Torsional levels of 3-cyanophenol

Let φ be the C(on the substituted side)–C–O–H dihedral angle of 3-cyanophenol (SMILES N#Cc1cccc(O)c1). In cm⁻¹, on 2π-periodic functions,

H = −F d²/dφ² + V, F = 21.1, V = 706 − 38 cos φ − 691 cos 2φ − 2 cos 3φ + 25 cos 4φ.

V was fitted to MP2/def2-TZVP energies along a relaxed scan (rms error 0.6 cm⁻¹), and F to the inverse reduced moment of inertia; the rounded numbers define H. Let E₀ < E₁ < … be the levels whose states are even in φ. Bound the ground level E₀ and the spacings above it, and find what they prove about the shape of 3-cyanophenol. All claims are about this model, not about experiment.

Bounds, including derived ones, the tabulated min U and any figure marked "at least", are rounded outwards (lower ones down, upper ones up). Percentages come from the printed numbers.

Between 0° and 180°, V peaks at 91° (1422.2). The well at 0° has V = 0.00 and V″ = 2420.0, so its harmonic quantum is √(2·21.1·2420.0) = 319.57 and its harmonic ground level 159.79. The well at 180° has V = 80.00 and V″ = 2308.0, so its harmonic quantum is √(2·21.1·2308.0) = 312.09 and its harmonic ground level 236.05.

For any S(φ), Barta's inequality with exp S gives E₀ ≥ min U, where U = V − 21.1(S″ + S′²). A cosine series S makes U a polynomial in cos φ, whose minimum is checked by Sturm's theorem.

S = 2 cos φ gives U ≈ 664 + 4 cos φ − 649 cos 2φ − 2 cos 3φ + 25 cos 4φ, with the minima 42 at 0° and 38 at 180°.

S = 2 cos φ + 1.31 cos 2φ gives a U with the minima 147.99 at 15° and 148.36 at 180°.

S = 4.3713 cos φ + 1.3787 cos 2φ − 0.27507 cos 3φ gives a U with the minima 156.361 at 0°, 156.363 at 25° and 156.364 at 180°.

cosines in S | best min U found | distance to the upper bound 156.705845, relative to the zero-point energy 157 | time
1 | 37.8 | 76% | 60 ms
2 | 147.9 | 5.6% | 100 ms
3 | 156.36 | 0.22% | 100 ms
4 | 156.681 | 0.016% | 200 ms
6 | 156.70563 | 0.00014% | 400 ms

Excited levels need another argument. Keep cos mφ for m ≤ M. Within the omitted waves H ≥ 21.1m², and only the first 4 of them couple back, so a finite matrix bounds every level from below. That floor passes E₁ only from m ≈ √(233.0/21.1) = 3.3. The upper ends are Ritz values, and the results after this table use M = 16.

M | E₀ | E₁ | time
4 | [123, 172] | [206, 248] | 5 ms
8 | [156.694, 156.731] | [233.018, 233.048] | 8 ms
12 | [156.705844, 156.705846] | [233.027977, 233.027978] | 9 ms
16 | [156.705844, 156.705845] | [233.027977, 233.027978] | 10 ms

In this table Barta's bound with 4 cosines is passed at M = 8. The lowest harmonic level, 159.79, is too high by at least 3.0.

With E₁ in [233.027977, 233.027978], the spacing E₁ − E₀ is 76.322 to 76.323. The same truncation works in the other sector, where the bounds are subtracted before rounding. Among sin mφ, the lowest level is 306.18 to 306.19 above E₀. E₀ is about 1265.5 below the lowest peak, at 91°.

Which levels belong to the well at 180°? A Ritz vector's residual, over the certified distance to the neighbouring levels, bounds the error in any probability (Davis–Kahan), here by 2×10⁻⁶. The weights from 91° to 180°, with its symmetric images, are:

level | energy | weight
E₀ | [156.705844, 156.705845] | ≤ 0.001
E₁ | [233.027977, 233.027978] | ≥ 0.999

So E₁ is the first of these levels to lie mostly in that range, and it is below the well's rim, 1422.2. That conformer of 3-cyanophenol is 76.322 to 76.323 cm⁻¹ above the ground level. Against the well at 0°, the minima alone would say 80.00, and the harmonic levels 76.26.

Gaps and ratios use the printed bounds unless stated. Intermediate decimals and uncertified values are each rounded from full precision, but the harmonic levels and the differences between wells use the printed ones.